Casimir bounds for a Heisenberg magnet on a cube

Site i has spin sᵢ and spin vector Sᵢ (ħ = 1). Enclose the lowest eigenvalue E₀ of
  (a) H = 3S₁·S₂ + 3S₁·S₄ + 2S₁·S₅ + 2S₂·S₃ + 3S₂·S₆ + 2S₃·S₄ + 2S₃·S₇ + 3S₄·S₈ + 2S₅·S₆ + 2S₅·S₈ + 3S₆·S₇ + 3S₇·S₈, with all spins 1/2
  (b) H = 2S₁·S₂ + 2S₁·S₄ + 4S₁·S₅ + 4S₂·S₃ + 2S₂·S₆ + 4S₃·S₄ + S₃·S₇ + 2S₄·S₈ + S₅·S₆ + 4S₅·S₈ + S₆·S₇ + 2S₇·S₈, with all spins 1/2
  (c) H = S₁·S₂ + 2S₁·S₄ + S₁·S₅ + 2S₂·S₃ + S₂·S₆ + S₃·S₄ + S₃·S₇ + S₄·S₈ + S₅·S₆ + 2S₅·S₈ + 2S₆·S₇ + S₇·S₈, with all spins 3/2

Bounds are rounded outwards (lower ones down, upper ones up). Percentages come from the rounded numbers as printed.

(a) Giving each term its own lowest eigenvalue, E₀ ≥ −45/2. Larger blocks can do better, and the addition of angular momenta solves some of them.

If the spins of two groups of sites add up to p ≥ q, the scalar product of their spin vectors is at least −q(p + 1). Allowing stars (a site with some of its neighbours), write H as the sum of the left sides in
  2S₁·(S₂ + S₄ + S₅) ≥ −2·(1/2)·(5/2) = −5/2
  S₂·(S₁ + S₃ + S₆) ≥ −(1/2)·(5/2) = −5/4
  S₃·(S₂ + S₄ + S₇) ≥ −5/4
  S₄·(S₁ + S₃ + S₈) ≥ −5/4
  2S₆·(S₂ + S₅ + S₇) ≥ −5/2
  S₇·(S₃ + S₆ + S₈) ≥ −5/4
  2S₈·(S₄ + S₅ + S₇) ≥ −5/2
The shared terms add up: 2 + 1 = 3 for S₁·S₂, S₁·S₄, S₆·S₇; 1 + 1 = 2 for S₂·S₃, S₃·S₄, S₃·S₇; 1 + 2 = 3 for S₂·S₆, S₄·S₈, S₇·S₈. So E₀ ≥ −25/2 = −12.5. Allowing bipartite blocks (two groups with every bond between them) gains nothing.

For an upper bound, take the state with
  S₂ + S₄ + S₅ + S₇ (spin 2) and S₁ + S₃ + S₆ + S₈ (spin 2) coupled to spin 0, with scalar product −6
In a group of sites at its largest spin p, Sᵢ acts as sᵢ/p times the group's spin, and an inner bond gives sᵢsⱼ. This gives ⟨H⟩ = 3·(−3/8) + 3·(−3/8) + 2·(−3/8) + 2·(−3/8) + 3·(−3/8) + 2·(−3/8) + 2·(−3/8) + 3·(−3/8) + 2·(−3/8) + 2·(−3/8) + 3·(−3/8) + 3·(−3/8) = −45/4 = −11.25.

Hence −12.5 ≤ E₀ ≤ −11.25, a gap of 11% of the trial energy's depth below the spectrum's mean (at 0). Numerically (uncertified) E₀ ≈ −12.0719, so the upper bound has 66% of the slack.

(b) Term by term, E₀ ≥ −87/4.

Allowing stars, write H as the sum of the left sides in
  S₁·S₅ ≥ −(1/2)·(3/2) = −3/4
  S₁·(S₂ + S₄ + S₅) ≥ −5/4
  S₂·(S₁ + S₃ + S₆) ≥ −5/4
  2S₃·(S₂ + S₄) ≥ −2·(1/2)·2 = −2
  S₃·(S₂ + S₄ + S₇) ≥ −5/4
  S₄·(S₁ + S₃) ≥ −(1/2)·2 = −1
  2S₅·(S₁ + S₈) ≥ −2
  S₆·(S₂ + S₅ + S₇) ≥ −5/4
  2S₈·(S₄ + S₅ + S₇) ≥ −5/2
Here 1 + 1 + 2 = 4 for S₁·S₅; 1 + 1 = 2 for S₁·S₂, S₁·S₄, S₂·S₆; 1 + 2 + 1 = 4 for S₂·S₃; 2 + 1 + 1 = 4 for S₃·S₄; 2 + 2 = 4 for S₅·S₈. So E₀ ≥ −53/4 = −13.25. Allowing bipartite blocks gains nothing.

For an upper bound, take −3a + 3b + 4c + 3d, where a = (1,2)(3,4)(5,8)(6,7), b = (1,5)(2,3)(4,8)(6,7), c = (1,5)(2,6)(3,4)(7,8), d = (1,4)(2,3)(5,8)(6,7) are products of singlets (↑↓ − ↓↑)/√2. Between two of them, Sᵢ·Sⱼ is −3/4 or 3/4 times the overlap if their bonds link i to j in an odd or even number of steps, and otherwise 0. So
  ⟨a|H|a⟩ = (3/4)(−2 − 4 − 4 − 1) = −33/4
  ⟨a|b⟩ = −1/4, ⟨a|H|b⟩ = (−3/16)(−2 − 2 − 4 − 4 − 4 − 2 − 4 − 1) = 69/16
  ⟨a|c⟩ = −1/4, ⟨a|H|c⟩ = (−3/16)(−2 − 4 − 2 − 4 − 1 − 4 − 1 − 2) = 15/4
  ⟨a|d⟩ = −1/2, ⟨a|H|d⟩ = (−3/8)(−2 − 2 − 4 − 4 − 4 − 1) = 51/8
  ⟨b|H|b⟩ = (3/4)(−4 − 4 − 2 − 1) = −33/4
  ⟨b|c⟩ = 1/4, ⟨b|H|c⟩ = (3/16)(−4 − 4 − 2 − 4 − 1 − 2 − 1 − 2) = −15/4
  ⟨b|d⟩ = 1/2, ⟨b|H|d⟩ = (3/8)(−2 − 4 − 4 − 2 − 4 − 1) = −51/8
  ⟨c|H|c⟩ = (3/4)(−4 − 2 − 4 − 2) = −9
  ⟨c|d⟩ = 1/8, ⟨c|H|d⟩ = (3/32)(−2 − 2 − 4 − 4 − 2 − 4 − 1 − 2 − 1 − 4 − 1 − 2) = −87/32
  ⟨d|H|d⟩ = (3/4)(−2 − 4 − 4 − 1) = −33/4
and ⟨H⟩ = [9·(−33/4) − 18·(69/16) − 24·(15/4) − 18·(51/8) + 9·(−33/4) + 24·(−15/4) + 18·(−51/8) + 16·(−9) + 24·(−87/32) + 9·(−33/4)]/[9 − 18·(−1/4) − 24·(−1/4) − 18·(−1/2) + 9 + 24·(1/4) + 18·(1/2) + 16 + 24·(1/8) + 9] = −7353/644 ≤ −11.4177.

Hence −13.25 ≤ E₀ ≤ −11.4177, a gap of 16% of the trial energy's depth below the spectrum's mean (at 0). Numerically E₀ ≈ −12.0690, so the lower bound has 64% of the slack.

(c) Term by term, E₀ ≥ −60.

Allowing stars, write H as the sum of the left sides in
  S₁·S₄ ≥ −(3/2)·(5/2) = −15/4
  S₂·S₃ ≥ −15/4
  S₅·S₈ ≥ −15/4
  S₆·S₇ ≥ −15/4
  S₁·(S₂ + S₄ + S₅) ≥ −(3/2)·(11/2) = −33/4
  S₃·(S₂ + S₄ + S₇) ≥ −33/4
  S₆·(S₂ + S₅ + S₇) ≥ −33/4
  S₈·(S₄ + S₅ + S₇) ≥ −33/4
Here 1 + 1 = 2 for S₁·S₄, S₂·S₃, S₅·S₈, S₆·S₇. So E₀ ≥ −48. Allowing bipartite blocks gains nothing.

For an upper bound, take the state with
  S₂ + S₄ + S₅ + S₇ (spin 6) and S₁ + S₃ + S₆ + S₈ (spin 6) coupled to spin 0, with scalar product −42
This gives ⟨H⟩ = −21/8 + 2·(−21/8) − 21/8 + 2·(−21/8) − 21/8 − 21/8 − 21/8 − 21/8 − 21/8 + 2·(−21/8) + 2·(−21/8) − 21/8 = −42.

Hence −48 ≤ E₀ ≤ −42, a gap of 14% of the trial energy's depth below the spectrum's mean (at 0).